Seven quantum particles joined as a network of 7 bonds: bounds from springs

Seven distinguishable particles of mass 1 move in the one-dimensional continuum at zero total momentum. They are bonded along 12, 14, 15, 17, 23, 25, 56, and H = Σpᵢ²/2mᵢ + Σ_bonds v(r), with ħ = 1. Bound the ground-state energy E for v = ln r and v = r.

Bounds are rounded outwards (lower ones down, upper ones up), and the constants in their formulas in the safe direction. Percentages come from the printed numbers.

If the kinetic energy is at least Σap², with each p conjugate to its bond, then E is at least the sum of the lowest levels e(a) of ap² + v. The naive split divides each particle's 1/2m equally among its bonds. Any springs kr²/2 on the bonds give a split that wastes nothing: if their ground state has ⟨r²⟩ = (1/2)D on a bond, then a = kD²/2 and p = Σₗ⟨rₗ·r⟩pₗ/⟨r²⟩ (optimized Hall–Post). In the tables D, a and e are rounded down in turn, and sums count each bond of a row. For k = 1 the normal modes' z = ω² solve (z − 1)(z² − 5z + 3)(z³ − 8z² + 16z − 7) = 0, and are 0.609, 0.697, 1, 2.23, 4.30, 5.16, so Σω = ΣD ≈ 8.454.
bonds | naive a | D | a
12, 15 | 1/8 + 1/6 = 7/24 | 1.05620 | 0.55777
14, 17 | 1/8 + 1/2 = 5/8 | 1.30426 | 0.85054
23, 56 | 1/6 + 1/2 = 2/3 | 1.32450 | 0.87715
25 | 1/6 + 1/6 = 1/3 | 1.08434 | 0.58789

For v = ln r, scaling gives e(a) ≥ −0.529838 + (ln a)/2. The best springs obey k ∝ 1/D, solved by iteration (0.05 s) and rounded.
bond | naive e | e at k = 1 | tuned k | D | a | e
12 (×2) | −1.1460 | −0.8218 | 1 | 1.07757 | 0.58057 | −0.8018
14 (×2) | −0.7649 | −0.6108 | 0.7 | 1.54461 | 0.83503 | −0.6200
23 (×2) | −0.7326 | −0.5954 | 0.68 | 1.58679 | 0.85608 | −0.6076
25 | −1.0792 | −0.7955 | 0.97 | 1.10939 | 0.59691 | −0.7879
Summing over bonds gives E ≥ −6.3662 (naive), −4.8515 (k = 1) and −4.8467 (tuned k). Parabolas α + 3.44 kr²/2 that touch v lie above it, so envelope theory gives Σα + (1/2)Σω ≤ −7.0665 + 3.7759 × √3.44, and E ≤ −0.0632. A Gaussian with variances sD has ⟨H⟩ ≤ 0.94398/s + 3.5 ln s − 3.4231, so E ≤ −4.5095 at s = 0.27. Write it as exp(−ρ²/4s). Any function of this hyperradius ρ sees at most −0.62932∇² + 7 ln ρ − 9.0788 in 6 dimensions, the operator that reproduces those terms, so E ≤ −4.5997.
Thus −4.8467 ≤ E ≤ −4.5997. Relative to ⟨T⟩ = 3.5, the three splits fall short by 50%, 7.2% and 7.1%, and the envelope misses by 130%. Tuning the springs closes 2% of the gap left at k = 1.

For v = r, scaling gives e(a) ≥ 1.01879 a^(1/3). The best springs obey k ∝ 1/√D, solved by iteration (0.05 s) and rounded.
bond | naive e | e at k = 1 | tuned k | D | a | e
12 (×2) | 0.6756 | 0.838628 | 1 | 1.06406 | 0.56611 | 0.842787
14 (×2) | 0.8710 | 0.965271 | 0.88 | 1.38589 | 0.84510 | 0.963209
23 (×2) | 0.8899 | 0.975235 | 0.87 | 1.41389 | 0.86960 | 0.972428
25 | 0.7063 | 0.853460 | 0.99 | 1.09325 | 0.59162 | 0.855261
Summing over bonds gives E ≥ 5.5793 (naive), 6.411728 (k = 1) and 6.412109 (tuned k). Parabolas α + 1.52 kr²/2 that touch v lie above it, so envelope theory gives Σα + (1/2)Σω ≤ 2.4940 + 4.0550 × √1.52, and E ≤ 7.4934. A Gaussian with variances sD has ⟨H⟩ ≤ 1.0138/s + 6.2565 √s, so E ≤ 6.4463 at s = 0.472. Functions of its hyperradius see at most −0.67587∇² + 2.6624 ρ in 6 dimensions, so E ≤ 6.4356.
Thus 6.412109 ≤ E ≤ 6.4356. Relative to the best upper bound, the three splits fall short by 13%, 0.37% and 0.37%, and the envelope misses by 16%. Tuning the springs closes 2% of the gap left at k = 1.